Temple and Schur bounds for Fe₄ as a sulfide-bridged chain

All 4 sites are Fe³⁺ (s = 5/2). H = Σ J Sᵢ·Sⱼ over 3 bonds (model values, cm⁻¹):
J = 400 on 2–3
J = 330 on 1–2
J = 300 on 3–4
Bound E(S), the lowest energy of total spin S, and find the ground state's spin.

Bounds are rounded outwards (lower ones down, upper ones up), and the squared elements w and the terms of Schur's sum are rounded up. Errors and differences come from the printed numbers.

With S(…) summing spins, H is H₀ = 330 S(1,3)·S₂ plus V = 70 S₂·S₃ + 300 S₃·S₄. If S(1,3) and S(1,2,3) have spins a and b, H₀ has Kambe's levels ε = −165 a(a+1) + 165 b(b+1) − 1443.75. Piece by piece,
  70 S₃·S(2,4) ≥ −70×(5/2)×(5 + 1) = −1050
  230 S₃·S₄ ≥ −230×(5/2)×(5/2 + 1) = −2012.5
Pairs in several pieces get their full J: 230 + 70 = 300 on 3–4. So V ≥ −1050 − 2012.5 = −3062.5.

By Weyl, a sector's nth level is at least its nth ε − 3062.5; ρ is this bound for n = 2. Its first Kambe state has ⟨H⟩ = η ≥ E, where each bond of V adds J × projection factors × the dot product of the groups it joins. V's squared elements w to other states follow from 6j symbols, and only nonzero ones are listed. Temple gives E ≥ η − Σw/(ρ − η) if η < ρ. The Schur complement gives E ≥ L if L < ρ and Σ w/(ε − 3062.5 − L) ≤ η − L.

S = 0, 6 multiplets: (a, b) = (5, 5/2) at ε = −4950, (4, 5/2) at −3300, (3, 5/2) at −1980, (2, 5/2) at −990, …
  η = −4950 + 70×(1/2)×(−15) + 300×(6/7)×(−35/4) = −7725, and ρ = −6362.5.
  To (4, 5/2) at −3300: w = (70 − 300)²×275/144 < 101025
  Temple: E ≥ −7725 − 101025/1362.5 ≥ −7799.2.
  Schur: L = −7795.5 works, as 101025/1433 ≤ 70.5 ≤ 70.5.

S = 1, 15 multiplets: (a, b) = (5, 5/2) at ε = −4950, (4, 3/2) at −4125, (5, 7/2) at −3795, (4, 5/2) at −3300, …
  η = −4950 + 70×(1/2)×(−15) + 300×(6/7)×(−31/4) = −52275/7, between −7467.86 and −7467.85, and ρ = −7187.5.
  To (4, 3/2) at −4125: w = 300²×77/54 < 128334
  To (5, 7/2) at −3795: w = 300²×75/98 < 68878
  To (4, 5/2) at −3300: w = (35×70 − 31×300)²×11/7056 < 73151
  To (4, 7/2) at −2145: w = 300²×25/2646 < 850.4
  Temple: E ≥ −7467.86 − 271213.4/280.35 ≥ −8435.3, worse than Weyl's −8012.5.
  Schur: L = −7801.2 works, as 128334/613.7 + 68878/943.7 + 73151/1438.7 + 850.4/2593.7 ≤ 209.12 + 72.99 + 50.85 + 0.33 = 333.29 ≤ 333.34.

S = 2, 21 multiplets: (a, b) = (5, 5/2) at ε = −4950, (4, 3/2) at −4125, (5, 7/2) at −3795, (3, 1/2) at −3300, …
  η = −4950 + 70×(1/2)×(−15) + 300×(6/7)×(−23/4) = −48675/7, between −6953.58 and −6953.57, and ρ = −7187.5.
  To (4, 3/2) at −4125: w = 300²×11/3 = 330000
  To (5, 7/2) at −3795: w = 300²×405/196 < 185970
  To (4, 5/2) at −3300: w = (35×70 − 23×300)²×11/7056 < 30872
  To (4, 7/2) at −2145: w = 300²×5/196 < 2296
  Temple fails, as η ≥ ρ.
  Schur: L = −7759.6 works, as 330000/572.1 + 185970/902.1 + 30872/1397.1 + 2296/2552.1 ≤ 576.83 + 206.16 + 22.1 + 0.9 = 805.99 ≤ 806.02.

S = 3, 24 multiplets: (a, b) = (5, 5/2) at ε = −4950, (4, 3/2) at −4125, (5, 7/2) at −3795, (3, 1/2) at −3300, …
  η = −4950 + 70×(1/2)×(−15) + 300×(6/7)×(−11/4) = −43275/7, between −6182.15 and −6182.14, and ρ = −7187.5.
  To (4, 3/2) at −4125: w = 300²×11/2 = 495000
  To (5, 7/2) at −3795: w = 300²×675/196 < 309949
  To (4, 5/2) at −3300: w = (35×70 − 11×300)²×11/7056 < 1127
  To (4, 7/2) at −2145: w = 300²×25/588 < 3827
  Temple fails, as η ≥ ρ.
  Schur: L = −7649 works, as 495000/461.5 + 309949/791.5 + 1127/1286.5 + 3827/2441.5 ≤ 1072.59 + 391.6 + 0.88 + 1.57 = 1466.64 ≤ 1466.85.

Diagonalization certifies −7764.753 ≤ E(0) ≤ −7764.752. Errors from that upper end, relative to η − E ≈ −7725 + 7764.752 = 39.752, with Schur and Ritz keeping the lowest Kambe states exactly:
  Weyl: ≥ −8012.5 (623%)
  Temple: ≥ −7799.2 (87%)
  1 state: ≥ −7795.5 (77%), ≤ −7725 (100%)
  2 states: ≥ −7765.54 (2.0%), ≤ −7763.6 (2.9%)
  3 states: ≥ −7764.770 (0.045%), ≤ −7764.728 (0.060%)
Second-order perturbation theory, −7725 − 101025/1650 ≈ −7786.2, is too low by 54% of η − E.

For other spins Weyl gives E(4) ≥ −8012.5 from (5, 5/2), E(5) ≥ −8012.5 from (5, 5/2), E(6) ≥ −6857.5 from (5, 7/2), and no less for the rest. Schur improves that to E(4) ≥ −7463.5 and E(5) ≥ −6966.6. That leaves S = 0 and 1 open. With every sector diagonalized, E(0) ≤ −7764.752 and any other spin has E ≥ −7619.67, so 0 is lowest, by at least 145.082 cm⁻¹.